Order of two Bloch levels at A in a hexagonal lattice with space group P312

A particle in the infinite continuum has H = −∇² + V, with

V = −0.2 C₁ − 0.3 C₂
C₁ = sin x − sin y − sin(x − y)
C₂ = cos(2x − y + z) + cos(x − 2y − z) + cos(x + y − z)

The coordinates are the phases bᵢ·r of the cell's reciprocal basis, so ∇² = ∂x² + ∂x∂y + ∂y² + 0.5∂z², with energies in units of ħ²b₁²/2m. Reciprocal vectors G = (h, j, l) have integer entries, and |G|² = h² + hj + j² + 0.5l².

At Bloch vector k = (0, 0, 1/2), sector A is even under (x, y, z) → (−x + y, −x, z) and (−x + y, y, −z). Sector B is even under (−x + y, −x, z), and odd under (−y, −x, −z). Bound their lowest levels, E_A and E_B, and Δ = E_B − E_A.

Bounds are rounded outwards (lower ones down, upper ones up), and each term in a sum's upper bound is rounded up. Percentages, and bounds on Δ for this V, come from the printed numbers.

Term by term V ≥ −(0.2×3 + 0.3×3) = −1.5, and subdividing the cell proves V ≥ v = −1.42.

Sector A has symmetrized waves of kinetic energy 0.125, 1.125, 1.125, …, of which four are needed.

function | kinetic energy t | mean square
f₁ = cos(z/2) | 0.125 | 1/2
f₂ = [sin x − sin y − sin(x − y)] cos(z/2) | 1.125 | 3/4
f₃ = cos(2x − y + z/2) + cos(x − 2y − z/2) + cos(x + y − z/2) | 3.125 | 3/2
f₄ = cos(2x − y + 3z/2) + cos(x − 2y − 3z/2) + cos(x + y − 3z/2) | 4.125 | 3/2

C₁f₁ = f₂
C₂f₁ = (1/2) f₃ + (1/2) f₄
Vf₁ = −0.2 f₂ − 0.15 f₃ − 0.15 f₄

So f₁ has energy θ = 0.125, and squared couplings (after normalization) w₂ = 0.2²×(3/2) = 0.06, w₃ = 0.15²×3 = 0.0675 and w₄ = 0.15²×3 = 0.0675. Orthogonal to f₁, H ≥ t + v ≥ 1.125 − 1.42 = −0.295. By the Schur complement, any E below −0.295 with Σ w/(t + v − E) ≤ θ − E is a lower bound. At E = −0.42 the sum is 0.06/0.125 + 0.0675/2.125 + 0.0675/3.125 ≤ 0.480 + 0.032 + 0.022 = 0.534, and θ − E = 0.545, so E_A ≥ −0.42. Temple's inequality gives nothing from f₁, since −0.295, the bound on the sector's second level, doesn't exceed θ. V averages −0.15 in f₂, so f₁ + u f₂ has energy (0.125 − 0.6 u + 1.4625 u²)/(1 + 1.5 u²), and u = 0.22 gives E_A ≤ 0.06.

Sector B starts at t = 0.125, 1.125, 1.125, …, of which four are needed.

function | t | mean square
g₁ = sin(z/2) | 0.125 | 1/2
g₂ = [sin x − sin y − sin(x − y)] sin(z/2) | 1.125 | 3/4
g₃ = sin(2x − y + z/2) − sin(x − 2y − z/2) − sin(x + y − z/2) | 3.125 | 3/2
g₄ = sin(2x − y + 3z/2) − sin(x − 2y − 3z/2) − sin(x + y − 3z/2) | 4.125 | 3/2

C₁g₁ = g₂
C₂g₁ = −(1/2) g₃ + (1/2) g₄
Vg₁ = −0.2 g₂ + 0.15 g₃ − 0.15 g₄

Here θ = 0.125, and w₂ = 0.2²×(3/2) = 0.06, w₃ = 0.15²×3 = 0.0675 and w₄ = 0.15²×3 = 0.0675. E must stay below 1.125 − 1.42 = −0.295. At E = −0.42 the sum is 0.06/0.125 + 0.0675/2.125 + 0.0675/3.125 ≤ 0.480 + 0.032 + 0.022 = 0.534, and θ − E = 0.545, so E_B ≥ −0.42. Temple fails, as −0.295 ≤ θ. V averages 0.15 in g₂, so g₁ + u g₂ has energy (0.125 − 0.6 u + 1.9125 u²)/(1 + 1.5 u²), and u = 0.17 gives E_B ≤ 0.08.

So far −0.48 ≤ Δ ≤ 0.5, which leaves the order open. Now let P project on a sector's n functions of least kinetic energy, listed above or not. Ritz's upper bound ignores the rest. Schur's lower bound keeps the couplings to them, but lowers V to −1.42 among them. Aronszajn's lowers W = V + 1.42 ≥ 0 to WP(PWP)⁻¹PW, and also bounds the second level, which Temple's inequality needs.

sector | n | Ritz (upper) | Schur | Aronszajn | Temple | (upper − best lower)/splitting | time
A | 1 | 0.13 | −0.42 | −0.38 | no bound | 1731% | 3 ms
A | 4 | 0.057 | −0.021 | −0.016 | −0.247 | 248% | 4 ms
A | 9 | 0.029 | 0.000 | 0.001 | −0.081 | 95% | 3 ms
A | 20 | 0.0105 | 0.0092 | 0.0092 | −0.0002 | 4.4% | 6 ms
A | 45 | 0.009463 | 0.009429 | 0.009429 | 0.008925 | 0.12% | 10 ms
A | 106 | 0.00943272 | 0.00943247 | 0.00943247 | 0.00942625 | 0.00085% | 27 ms
B | 1 | 0.13 | −0.42 | −0.38 | no bound | 1731% | 5 ms
B | 4 | 0.074 | 0.016 | 0.018 | −0.155 | 190% | 5 ms
B | 9 | 0.057 | 0.030 | 0.030 | −0.020 | 92% | 5 ms
B | 20 | 0.03941 | 0.03877 | 0.03878 | 0.03514 | 2.1% | 6 ms
B | 45 | 0.038909 | 0.038889 | 0.038889 | 0.038670 | 0.068% | 10 ms
B | 106 | 0.03889174 | 0.03889162 | 0.03889162 | 0.03888934 | 0.00041% | 25 ms

Hence 0.02945890 ≤ Δ ≤ 0.02945927, and A is lower. Among all the levels at this k (uncertified), E_A is band 1 and E_B is band 2.

First-order perturbation theory gives Δ = 0, missing the splitting. Second order gives 0.125 − 0.06/1 − 0.0675/3 − 0.0675/4 ≈ 0.0256 for A, which is provably too high, by about 55% of |Δ|. For B it gives 0.125 − 0.06/1 − 0.0675/3 − 0.0675/4 ≈ 0.0256, which is provably too low, by about 45% of |Δ|.

With λV in place of V, second order predicts Δ ≈ 0 at every λ.

λ | certified Δ
−1 | [−0.0295, −0.0294]
0.25 | [0.000468, 0.000469]
0.5 | [0.00373, 0.00374]
1 | [0.0294, 0.0295]
2 | [0.206, 0.207]
4 | [0.896, 0.897]